Temple–Kato bounds from the top down for a linear rotor in an axial field

(a) A linear rotor has H = L² + V with V = −cos θ + (1/2) cos²θ, in units of its rotational constant. E₀ < E₁ < … are its levels among functions of θ alone. Starting from a crude lower bound on E₂, enclose E₁ and then E₀.
(b) As in (a), with V = −2 cos θ + (1/2) cos²θ.

Bounds are rounded outwards (lower ones down, upper ones up), and energy variances are rounded up. Gaps and percentages come from the rounded numbers as printed.

(a) Here ∇²ψ = ψ″ + ψ′ cot θ, with weight sin θ. With c = cos θ ∈ [−1, 1], V = c²/2 − c.

Without V, level n is n(n + 1). Since
  V + 1/2 = c²/2 − c + 1/2 = (1/2)(1 − c)² ≥ 0
min–max gives E₂ ≥ 6 − 1/2 = 11/2.

Write η for a state's mean energy and σ² for its variance. For χ = −1/4 + c + 7c²/24, (H − 2)χ = 7c⁴/48 + 5c³/24 + c²/24 + c/4 − 1/12. Averaging over the normalized measure, ⟨cⁿ⁺²⟩/⟨cⁿ⟩ = (n + 1)/(n + 3) and odd moments vanish, so ⟨c²⟩ = 1/3, ⟨c⁴⟩ = 1/5, ⟨c⁶⟩ = 1/7 and ⟨c⁸⟩ = 1/9. Then
  ‖χ‖² = ⟨49c⁴/576 + 7c³/12 + 41c²/48 − c/2 + 1/16⟩ = 49/2880 + 41/144 + 1/16 = 1049/2880
  (χ, (H − 2)χ) = ⟨49c⁶/1152 + 119c⁵/576 + 53c⁴/288 + c³/16 + 31c²/144 − 7c/48 + 1/48⟩ = 7/1152 + 53/1440 + 31/432 + 1/48 = 2341/17280
  ‖(H − 2)χ‖² = ⟨49c⁸/2304 + 35c⁷/576 + c⁶/18 + 13c⁵/144 + 47c⁴/576 − c³/72 + c²/18 − c/24 + 1/144⟩ = 49/20736 + 1/126 + 47/2880 + 1/54 + 1/144 = 37799/725760
so η₁ = 2 + (2341/17280)/(1049/2880) = 14929/6294 and σ₁² = (37799/725760)/(1049/2880) − (2341/6294)² < 0.00465. As (H − E₁)(H − 11/2) ≥ 0, E₁ ≥ 14929/6294 − 0.00465/(11/2 − 14929/6294) > 2.37045.

Now E₁ ≥ 7/3 serves in Temple's inequality for the lowest level. For ψ = 1 + 5c/12, Hψ = 5c³/24 + c²/12 − c/6. With the same moments,
  ‖ψ‖² = ⟨25c²/144 + 5c/6 + 1⟩ = 25/432 + 1 = 457/432
  (ψ, Hψ) = ⟨25c⁴/288 + 35c³/144 + c²/72 − c/6⟩ = 5/288 + 1/216 = 19/864
  ‖Hψ‖² = ⟨25c⁶/576 + 5c⁵/144 − c⁴/16 − c³/36 + c²/36⟩ = 25/4032 − 1/80 + 1/108 = 179/60480
so η = (19/864)/(457/432) = 19/914 and σ² = (179/60480)/(457/432) − (19/914)² < 0.00237. Thus E₀ ≥ 19/914 − 0.00237/(7/3 − 19/914) > 0.01976.

Since E₀ ≤ 19/914, also (H − 19/914)(H − E₁) ≥ 0, and χ gives Kato's E₁ ≤ 14929/6294 + 0.00465/(14929/6294 − 19/914) < 2.37392.

So 0.01976 ≤ E₀ ≤ 0.02079, a gap of 0.20% of the zero-point energy (0.520). Numerically (uncertified) E₀ ≈ 0.020296. On the same scale the lower bound misses it by 0.10%, and the upper by 0.095%. The interval 2.37045 ≤ E₁ ≤ 2.37392, around the numerical 2.371696, is 0.15% of the numerical spacing.

(b) With c = cos θ ∈ [−1, 1], V = c²/2 − 2c.

Without V, level n is n(n + 1). Since
  V + 3/2 = c²/2 − 2c + 3/2 = (1 − c)(3/2 − c/2) ≥ 0
min–max gives E₂ ≥ 6 − 3/2 = 9/2.

For χ = −1/2 + c + 3c²/5, (H − 3)χ = 3c⁴/10 − 7c³/10 − 9c²/20 + 3/10. Averaging over the normalized measure, ⟨cⁿ⁺²⟩/⟨cⁿ⟩ = (n + 1)/(n + 3) and odd moments vanish, so ⟨c²⟩ = 1/3, ⟨c⁴⟩ = 1/5, ⟨c⁶⟩ = 1/7 and ⟨c⁸⟩ = 1/9. Then
  ‖χ‖² = ⟨9c⁴/25 + 6c³/5 + 2c²/5 − c + 1/4⟩ = 9/125 + 2/15 + 1/4 = 683/1500
  (χ, (H − 3)χ) = ⟨9c⁶/50 − 3c⁵/25 − 28c⁴/25 − c³/10 + 81c²/200 + 3c/10 − 3/20⟩ = 9/350 − 28/125 + 27/200 − 3/20 = −1493/7000
  ‖(H − 3)χ‖² = ⟨9c⁸/100 − 21c⁷/50 + 11c⁶/50 + 63c⁵/100 + 153c⁴/400 − 21c³/50 − 27c²/100 + 9/100⟩ = 1/100 + 11/350 + 153/2000 − 9/100 + 9/100 = 1651/14000
so η₁ = 3 + (−1493/7000)/(683/1500) = 24207/9562 and σ₁² = (1651/14000)/(683/1500) − (4479/9562)² < 0.0396. As (H − E₁)(H − 9/2) ≥ 0, E₁ ≥ 24207/9562 − 0.0396/(9/2 − 24207/9562) > 2.511465.

Now E₁ ≥ 5/2 serves in Temple's inequality for the lowest level. For ψ = 1 + 5c/6 + c²/6, Hψ = c⁴/12 + c³/12 − c²/6 − c/3 − 1/3. With the same moments,
  ‖ψ‖² = ⟨c⁴/36 + 5c³/18 + 37c²/36 + 5c/3 + 1⟩ = 1/180 + 37/108 + 1 = 182/135
  (ψ, Hψ) = ⟨c⁶/72 + c⁵/12 + c⁴/8 − c³/9 − c²/2 − 11c/18 − 1/3⟩ = 1/504 + 1/40 − 1/6 − 1/3 = −149/315
  ‖Hψ‖² = ⟨c⁸/144 + c⁷/72 − c⁶/48 − c⁵/12 − c⁴/12 + c³/18 + 2c²/9 + 2c/9 + 1/9⟩ = 1/1296 − 1/336 − 1/60 + 2/27 + 1/9 = 943/5670
so η = (−149/315)/(182/135) = −447/1274 and σ² = (943/5670)/(182/135) − (447/1274)² < 0.00026. Thus E₀ ≥ −447/1274 − 0.00026/(5/2 + 447/1274) > −0.350955.

Since E₀ ≤ −447/1274, also (H + 447/1274)(H − E₁) ≥ 0, and χ gives Kato's E₁ ≤ 24207/9562 + 0.0396/(24207/9562 + 447/1274) < 2.545322.

So −0.350955 ≤ E₀ ≤ −0.350863, a gap of 0.0080% of the zero-point energy (1.15). Numerically (uncertified) E₀ ≈ −0.3508897. On the same scale the lower bound misses it by 0.0057%, and the upper by 0.0023%. The interval 2.511465 ≤ E₁ ≤ 2.545322, around the numerical 2.5333574, is 1.2% of the numerical spacing. Note that η₁ ≈ 2.5315834 lies below E₁, so it is no upper bound.